A lower bound worked in full for phosphaethyne (HCP) with P–C–H at 135°, (4e, 4o)

The model geometry is linear, with these bond lengths in Å: C–P 1.54; C–H 1.08. From there the angle P–C–H is set to 135°. H is the Coulomb Hamiltonian of 4 electrons in the 4 natural orbitals of a ¹A′ CASSCF/cc-pVDZ solution, with 9 inner orbitals (8 a′, 1 a″) kept full.

Orbitals (Cs labels; main atomic weights):
1 (a″): π(C–P); P 3p 51%, C 2p 48%
2 (a′): in-plane π(C–P); C 2p 46%, P 3p 43%
3 (a′): in-plane π*(C–P); P 3p 53%, C 2p 39%
4 (a″): π*(C–P); C 2p 52%, P 3p 48%

With E_pq = Σ_σ a†_pσ a_qσ, and leaving out the constant energy of the nuclei and inner orbitals, H = Σ h_pq E_pq + ½ Σ (pq|rs)(E_pq E_rs − δ_qr E_ps). The integrals below, rounded to whole millihartrees (mEh), define this finite model, whose lower bounds say nothing about the continuum. Those not related to them by permutation symmetry are zero.
h₁₁ = −1510, h₂₂ = −1540, h₃₃ = −1291, h₄₄ = −1271, h₁₄ = −128, h₂₃ = −125
(11|11) = 407, (22|22) = 421, (33|33) = 429, (44|44) = 433, (11|22) = 372, (11|33) = 369, (11|44) = 406, (22|33) = 415, (22|44) = 384, (33|44) = 391
(12|12) = 20, (13|13) = 13, (14|14) = 119, (23|23) = 135, (24|24) = 22, (34|34) = 21
(11|14) = 36, (11|23) = 30, (12|13) = 2, (12|24) = 7, (12|34) = 18, (13|24) = 15, (13|34) = 3, (14|22) = 52, (14|23) = 97, (14|33) = 44, (14|44) = 54, (22|23) = 63, (23|33) = 58, (23|44) = 50, (24|34) = 8

Enclose its lowest singlet energy E by a trial state and a certificate short enough to check.

Energy bounds are rounded outwards (lower ones down, upper ones up), and floors on eigenvalues and the certificate's constant are rounded down. Gaps come from the printed energies.

The determinant Φ with occupations |2200⟩ has E₀ = 2h₁₁ + 2h₂₂ + (11|11) + (22|22) + 4(11|22) − 2(12|12) = −3824. These orthogonal functions have its spin:
E₃₂E₄₁Φ, with squared norm 4 and coupling to Φ −2(13|24) + 4(14|23) = 358
E₃₂²Φ/2, with coupling to Φ (23|23) = 135, lies −2h₂₂ + 2h₃₃ − (22|22) + (33|33) − 4(11|22) + 4(11|33) + 2(12|12) − 2(13|13) = 508 above it
E₄₁²Φ/2, with coupling to Φ (14|14) = 119
E₃₁²E₄₂²Φ/4, with coupling to Φ 0
On Φ and these, H − E₀ has the lower triangle [0; 358, 3060; 135, 352, 508; 119, 352, 0, 548; 0, 358, 119, 135, 1084]. The coefficients 1, −0.08, −0.2, −0.16, 0.06 give E ≤ −3824 − 80.1344/1.0948 ≤ −3897.19. Full CI, which is numerically exact, gives E ≤ −3901.609, so the correlation energy E₀ − E is 77.609 mEh.

On 4 electrons, H is a sum over pairs of K = (h + h′)/3 + v, where h and h′ act on the pair's two electrons and v is their repulsion. A singlet has on average 3 singlet and 3 triplet pairs. Each costs at least K's lowest eigenvalue for its spin (the D condition). The normalized pair 11 has 2×(−1510)/3 + 407 = −599.7, and 12 has (−1510 − 1540)/3 + 372 ± 20. Here are K's blocks, as rounded lower triangles, each with a floor on its eigenvalues that was proved by exact elimination.
Singlet 11, 14, 22, 23, 33, 44: [−599.7; −9.4, −402.0; 20.0, 9.9, −605.7; 2.8, 33.0, 30.2, −393.7; 13.0, 4.2, 135.0, 23.1, −431.7; 119.0, 16.0, 22.0, 11.3, 21.0, −414.3] ≥ −682.6
Singlet 12, 13, 24, 34: [−624.7; −9.7, −551.7; 16.3, 115.0, −531.0; 112.0, 4.3, 16.3, −442.0] ≥ −684.3
Triplet 12, 13, 24, 34: [−664.7; −13.7, −577.7; −2.3, −79.0, −575.0; −82.0, 1.7, 0.3, −484.0] ≥ −699.0
Triplet 14, 23: [−640.0; 3.0, −663.7] ≥ −664.1
So E ≥ −3×684.3 − 3×699.0 = −4149.9, a gap of 320% of the correlation energy.

Holes give the Q condition. The full shell has the Fock elements F₁₁ = −1510 + 407 + 2×372 − 20 + 2×369 − 13 + 2×406 − 119 = 1039, F₂₂ = −1540 + 421 + 2×372 − 20 + 2×415 − 135 + 2×384 − 22 = 1046, F₃₃ = −1291 + 429 + 2×369 − 13 + 2×415 − 135 + 2×391 − 21 = 1319, F₄₄ = −1271 + 433 + 2×406 − 119 + 2×384 − 22 + 2×391 − 21 = 1362, F₁₄ = 144 and F₂₃ = 146, and the energy tr(h + F) = −846. Its 4 holes have −F for h and the same repulsion, and form 3 singlet and 3 triplet pairs.
Singlet 11, 14, 22, 23, 33, 44: [−285.7; −17.0, −275.3; 20.0, 9.9, −276.3; 2.8, 33.0, 20.3, −238.3; 13.0, 4.2, 135.0, 13.2, −450.3; 119.0, 8.5, 22.0, 11.3, 21.0, −475.0] ≥ −537.2
Singlet 12, 13, 24, 34: [−303.0; −16.7, −404.0; 11.0, 115.0, −396.7; 112.0, −1.0, 9.3, −481.7] ≥ −536.1
Triplet 12, 13, 24, 34: [−343.0; −20.7, −430.0; 3.0, −79.0, −440.7; −82.0, 7.0, −6.7, −523.7] ≥ −555.9
Triplet 14, 23: [−513.3; 3.0, −508.3] ≥ −514.8
So E ≥ −846 − 3×537.2 − 3×555.9 = −4125.3, a gap of 288%.

Subtracting squares first does better. Let γ_pq = ⟨E_pq⟩ and Γ_pq,rs = Σ_στ ⟨a†_pσ a†_qτ a_sτ a_rσ⟩ = Γ_qp,sr = Γ_rs,pq in a real state, so that ⟨H⟩ = Σ h_pq γ_pq + ½ Σ (pr|qs) Γ_pq,rs. ‖B‖² is ⟨B†B⟩ summed over any spin components, P†_pq = a†_p↑a†_q↓ + a†_q↑a†_p↓ (one term if p = q), and σ_pq = a†_p σ a_q with Pauli's matrices.
s₁ = ‖E₂₃ + 0.95E₁₄ + 0.37E₃₂ + 0.35E₄₁‖² = 0.1225γ₁₁ + 0.1369γ₂₂ + γ₃₃ + 0.9025γ₄₄ + 1.025Γ₁₄,₄₁ + 1.1369Γ₂₃,₃₂ + 0.665Γ₁₁,₄₄ + 1.403Γ₁₂,₄₃ + 2.159Γ₁₃,₄₂ + 0.74Γ₂₂,₃₃
s₂ = ‖P†₁₁ + 0.46P†₂₂ + 0.23P†₄₄ + 0.13P†₃₃‖² = 1.2814 − γ₁₁ − 0.2116γ₂₂ − 0.0169γ₃₃ − 0.0529γ₄₄ + 0.5Γ₁₁,₁₁ + 0.1058Γ₂₂,₂₂ + 0.00845Γ₃₃,₃₃ + 0.02645Γ₄₄,₄₄ + 0.46Γ₁₁,₂₂ + 0.13Γ₁₁,₃₃ + 0.23Γ₁₁,₄₄ + 0.0598Γ₂₂,₃₃ + 0.1058Γ₂₂,₄₄ + 0.0299Γ₃₃,₄₄
s₃ = ‖E₃₄ + 0.96E₂₁ − 0.21E₄₃‖² = 0.9216γ₁₁ + 0.0441γ₃₃ + γ₄₄ + 0.9216Γ₁₂,₂₁ + 1.0441Γ₃₄,₄₃ + 1.92Γ₁₃,₂₄ − 0.4032Γ₁₄,₂₃ − 0.42Γ₃₃,₄₄
s₄ = ‖P†₂₂ + 0.5P†₂₃ + 0.25P†₃₃ + 0.1P†₁₄‖² = 1.5825 − 0.01γ₁₁ − 1.25γ₂₂ − 0.3125γ₃₃ − 0.01γ₄₄ − 1.25γ₂₃ + 0.01Γ₁₄,₁₄ + 0.01Γ₁₄,₄₁ + 0.5Γ₂₂,₂₂ + 0.25Γ₂₃,₂₃ + 0.25Γ₂₃,₃₂ + 0.03125Γ₃₃,₃₃ + 0.2Γ₁₄,₂₂ + 0.1Γ₁₄,₂₃ + 0.1Γ₁₄,₃₂ + 0.05Γ₁₄,₃₃ + Γ₂₂,₂₃ + 0.25Γ₂₂,₃₃ + 0.25Γ₂₃,₃₃
s₅ = ‖P†₁₂ + 0.42P†₂₄ + 0.25P†₃₄ + 0.17P†₁₃‖² = 2.5356 − 1.0289γ₁₁ − 1.1764γ₂₂ − 0.0914γ₃₃ − 0.2389γ₄₄ − 0.925γ₁₄ − 0.55γ₂₃ + Γ₁₂,₁₂ + Γ₁₂,₂₁ + 0.0289Γ₁₃,₁₃ + 0.0289Γ₁₃,₃₁ + 0.1764Γ₂₄,₂₄ + 0.1764Γ₂₄,₄₂ + 0.0625Γ₃₄,₃₄ + 0.0625Γ₃₄,₄₃ + 0.34Γ₁₂,₁₃ + 0.84Γ₁₂,₂₄ + 0.34Γ₁₂,₃₁ + 0.5Γ₁₂,₃₄ + 0.84Γ₁₂,₄₂ + 0.5Γ₁₂,₄₃ + 0.1428Γ₁₃,₂₄ + 0.085Γ₁₃,₃₄ + 0.1428Γ₁₃,₄₂ + 0.085Γ₁₃,₄₃ + 0.21Γ₂₄,₃₄ + 0.21Γ₂₄,₄₃
s₆ = ‖E₂₄ + 0.96E₁₃ + 0.11E₄₂‖² = 0.0121γ₂₂ + 0.9216γ₃₃ + γ₄₄ + 0.9216Γ₁₃,₃₁ + 1.0121Γ₂₄,₄₂ + 0.2112Γ₁₂,₃₄ + 1.92Γ₁₄,₃₂ + 0.22Γ₂₂,₄₄
s₇ = ‖P†₁₄ − 0.78P†₁₁ + 0.03P†₂₃‖² = 2.6102 − 1.6084γ₁₁ − 0.0009γ₂₂ − 0.0009γ₃₃ − γ₄₄ + 1.56γ₁₄ + 0.3042Γ₁₁,₁₁ + Γ₁₄,₁₄ + Γ₁₄,₄₁ + 0.0009Γ₂₃,₂₃ + 0.0009Γ₂₃,₃₂ − 1.56Γ₁₁,₁₄ − 0.0468Γ₁₁,₂₃ + 0.06Γ₁₄,₂₃ + 0.06Γ₁₄,₃₂
s₈ = ‖σ₁₄ + 0.79σ₂₃ − 0.26σ₄₁ − 0.25σ₃₂‖² = 0.2028γ₁₁ + 0.1875γ₂₂ + 1.8723γ₃₃ + 3γ₄₄ − 2.1352Γ₁₄,₁₄ − 1.0676Γ₁₄,₄₁ − 1.3732Γ₂₃,₂₃ − 0.6866Γ₂₃,₃₂ + 1.56Γ₁₁,₄₄ + 1.8216Γ₁₂,₃₄ + 0.9108Γ₁₂,₄₃ − 3.42Γ₁₃,₂₄ − 1.71Γ₁₃,₄₂ + 1.185Γ₂₂,₃₃
s₉ = ‖E₁₄ − 0.96E₂₃ + 0.01E₄₁ − 0.01E₃₂‖² = 0.0001γ₁₁ + 0.0001γ₂₂ + 0.9216γ₃₃ + γ₄₄ + 1.0001Γ₁₄,₄₁ + 0.9217Γ₂₃,₃₂ + 0.02Γ₁₁,₄₄ − 0.0392Γ₁₂,₄₃ − 1.9202Γ₁₃,₄₂ + 0.0192Γ₂₂,₃₃
s₁₀ = ‖P†₂₂ − 0.48P†₁₁ + 0.2P†₃₃ − 0.03P†₄₄‖² = 1.2713 − 0.2304γ₁₁ − γ₂₂ − 0.04γ₃₃ − 0.0009γ₄₄ + 0.1152Γ₁₁,₁₁ + 0.5Γ₂₂,₂₂ + 0.02Γ₃₃,₃₃ + 0.00045Γ₄₄,₄₄ − 0.48Γ₁₁,₂₂ − 0.096Γ₁₁,₃₃ + 0.0144Γ₁₁,₄₄ + 0.2Γ₂₂,₃₃ − 0.03Γ₂₂,₄₄ − 0.006Γ₃₃,₄₄

In ⟨H⟩ − 124.7s₁ − 42s₂ − 21.7s₃ − 60s₄ − 11s₅ − 31s₆ − 13.2s₇ − 6s₈ − 25s₉ − 4s₁₀, these coefficients change:
constant: −1.2814×42 − 1.5825×60 − 2.5356×11 − 2.6102×13.2 − 1.2713×4 ≥ −216.21
γ₁₁: −1510 − 0.1225×124.7 + 42 − 0.9216×21.7 + 0.01×60 + 1.0289×11 + 1.6084×13.2 − 0.2028×6 − 0.0001×25 + 0.2304×4 ≈ −1470.42
γ₂₂: −1540 − 0.1369×124.7 + 0.2116×42 + 1.25×60 + 1.1764×11 − 0.0121×31 + 0.0009×13.2 − 0.1875×6 − 0.0001×25 + 4 ≈ −1457.73
γ₃₃: −1291 − 124.7 + 0.0169×42 − 0.0441×21.7 + 0.3125×60 + 0.0914×11 − 0.9216×31 + 0.0009×13.2 − 1.8723×6 − 0.9216×25 + 0.04×4 ≈ −1458.86
γ₄₄: −1271 − 0.9025×124.7 + 0.0529×42 − 21.7 + 0.01×60 + 0.2389×11 − 31 + 13.2 − 3×6 − 25 + 0.0009×4 ≈ −1460.59
γ₁₄: −256 + 0.925×11 − 1.56×13.2 ≈ −266.42
γ₂₃: −250 + 1.25×60 + 0.55×11 = −168.95
Γ₁₁,₁₁: 203.5 − 0.5×42 − 0.3042×13.2 − 0.1152×4 ≈ 178.02
Γ₁₂,₁₂: 372 − 11 = 361
Γ₁₂,₂₁: 20 − 0.9216×21.7 − 11 ≈ −11
Γ₁₃,₁₃: 369 − 0.0289×11 ≈ 368.68
Γ₁₃,₃₁: 13 − 0.0289×11 − 0.9216×31 ≈ −15.89
Γ₁₄,₁₄: 406 − 0.01×60 − 13.2 + 2.1352×6 ≈ 405.01
Γ₁₄,₄₁: 119 − 1.025×124.7 − 0.01×60 − 13.2 + 1.0676×6 − 1.0001×25 ≈ −41.21
Γ₂₂,₂₂: 210.5 − 0.1058×42 − 0.5×60 − 0.5×4 ≈ 174.06
Γ₂₃,₂₃: 415 − 0.25×60 − 0.0009×13.2 + 1.3732×6 ≈ 408.23
Γ₂₃,₃₂: 135 − 1.1369×124.7 − 0.25×60 − 0.0009×13.2 + 0.6866×6 − 0.9217×25 ≈ −40.71
Γ₂₄,₂₄: 384 − 0.1764×11 ≈ 382.06
Γ₂₄,₄₂: 22 − 0.1764×11 − 1.0121×31 ≈ −11.32
Γ₃₃,₃₃: 214.5 − 0.00845×42 − 0.03125×60 − 0.02×4 ≈ 212.19
Γ₃₄,₃₄: 391 − 0.0625×11 ≈ 390.31
Γ₃₄,₄₃: 21 − 1.0441×21.7 − 0.0625×11 ≈ −2.34
Γ₄₄,₄₄: 216.5 − 0.02645×42 − 0.00045×4 ≈ 215.39
Γ₁₁,₁₄: 72 + 1.56×13.2 ≈ 92.59
Γ₁₁,₂₂: 20 − 0.46×42 + 0.48×4 = 2.6
Γ₁₁,₂₃: 4 + 0.0468×13.2 ≈ 4.62
Γ₁₁,₃₃: 13 − 0.13×42 + 0.096×4 ≈ 7.92
Γ₁₁,₄₄: 119 − 0.665×124.7 − 0.23×42 − 1.56×6 − 0.02×25 − 0.0144×4 ≈ 16.5
Γ₁₂,₁₃: 60 − 0.34×11 = 56.26
Γ₁₂,₂₄: 14 − 0.84×11 = 4.76
Γ₁₂,₃₁: 4 − 0.34×11 = 0.26
Γ₁₂,₃₄: 30 − 0.5×11 − 0.2112×31 − 1.8216×6 ≈ 7.02
Γ₁₂,₄₂: 104 − 0.84×11 = 94.76
Γ₁₂,₄₃: 194 − 1.403×124.7 − 0.5×11 − 0.9108×6 + 0.0392×25 ≈ 9.06
Γ₁₃,₂₄: 36 − 1.92×21.7 − 0.1428×11 + 3.42×6 ≈ 13.29
Γ₁₃,₃₄: 6 − 0.085×11 ≈ 5.07
Γ₁₃,₄₂: 194 − 2.159×124.7 − 0.1428×11 + 1.71×6 + 1.9202×25 ≈ −18.53
Γ₁₃,₄₃: 88 − 0.085×11 ≈ 87.07
Γ₁₄,₂₂: 14 − 0.2×60 = 2
Γ₁₄,₂₃: 36 + 0.4032×21.7 − 0.1×60 − 0.06×13.2 ≈ 37.96
Γ₁₄,₃₂: 30 − 0.1×60 − 1.92×31 − 0.06×13.2 ≈ −36.31
Γ₁₄,₃₃: 6 − 0.05×60 = 3
Γ₂₂,₂₃: 126 − 60 = 66
Γ₂₂,₃₃: 135 − 0.74×124.7 − 0.0598×42 − 0.25×60 − 1.185×6 − 0.0192×25 − 0.2×4 ≈ 16.82
Γ₂₂,₄₄: 22 − 0.1058×42 − 0.22×31 + 0.03×4 ≈ 10.86
Γ₂₃,₃₃: 116 − 0.25×60 = 101
Γ₂₄,₃₄: 100 − 0.21×11 = 97.69
Γ₂₄,₄₃: 16 − 0.21×11 = 13.69
Γ₃₃,₄₄: 21 − 0.0299×42 + 0.42×21.7 + 0.006×4 ≈ 28.88
Sharing each, unrounded, among its equal moments gives new integrals, and a new K.
Singlet 11, 14, 22, 23, 33, 44: [−624.23; 2.68, −613.21; 2.60, 1.41, −623.71; 3.27, 0.82, 6.85, −604.68; 7.92, 2.12, 16.82, 31.60, −548.20; 16.50, 13.57, 10.86, 11.31, 28.88, −542.95] ≥ −627.61
Singlet 12, 13, 24, 34: [−626.05; 0.10, −623.63; 5.36, −2.62, −602.03; 8.04, 1.66, 27.53, −585.18] ≥ −627.59
Triplet 12, 13, 24, 34: [−604.05; −0.16, −591.86; −0.60, 15.91, −579.40; −1.02, 3.40, 13.84, −580.49] ≥ −604.10
Triplet 14, 23: [−530.78; 37.13, −523.27] ≥ −564.35
So E ≥ −216.21 − 3×627.61 − 3×604.10 = −3911.34, a gap of 13%, and with the short trial state −3911.34 ≤ E ≤ −3897.19.

What each square buys, with the weights optimized afresh each time:
square | E ≥ with those up to it | E ≥ with all but it
s₁ | −3979.3 | −4109
s₂ | −3969.6 | −3943.7
s₃ | −3956.2 | −3925.3
s₄ | −3935.8 | −3945.1
s₅ | −3921.8 | −3923.1
s₆ | −3919.6 | −3917.7
s₇ | −3916.2 | −3917.1
s₈ | −3915.1 | −3915.4
s₉ | −3911.7 | −3914.6
s₁₀ | −3911.1 | −3911.7

A semidefinite program over all squares of aa, a†a† and a†a (DQG) certifies −3905.04 (a gap of 4.4%, in 0.01 s). Adding T1 and T2′, the sums of two squares of cubic operators whose three-electron terms cancel, gives −3902.426 (a gap of 1.1%, in 0.04 s).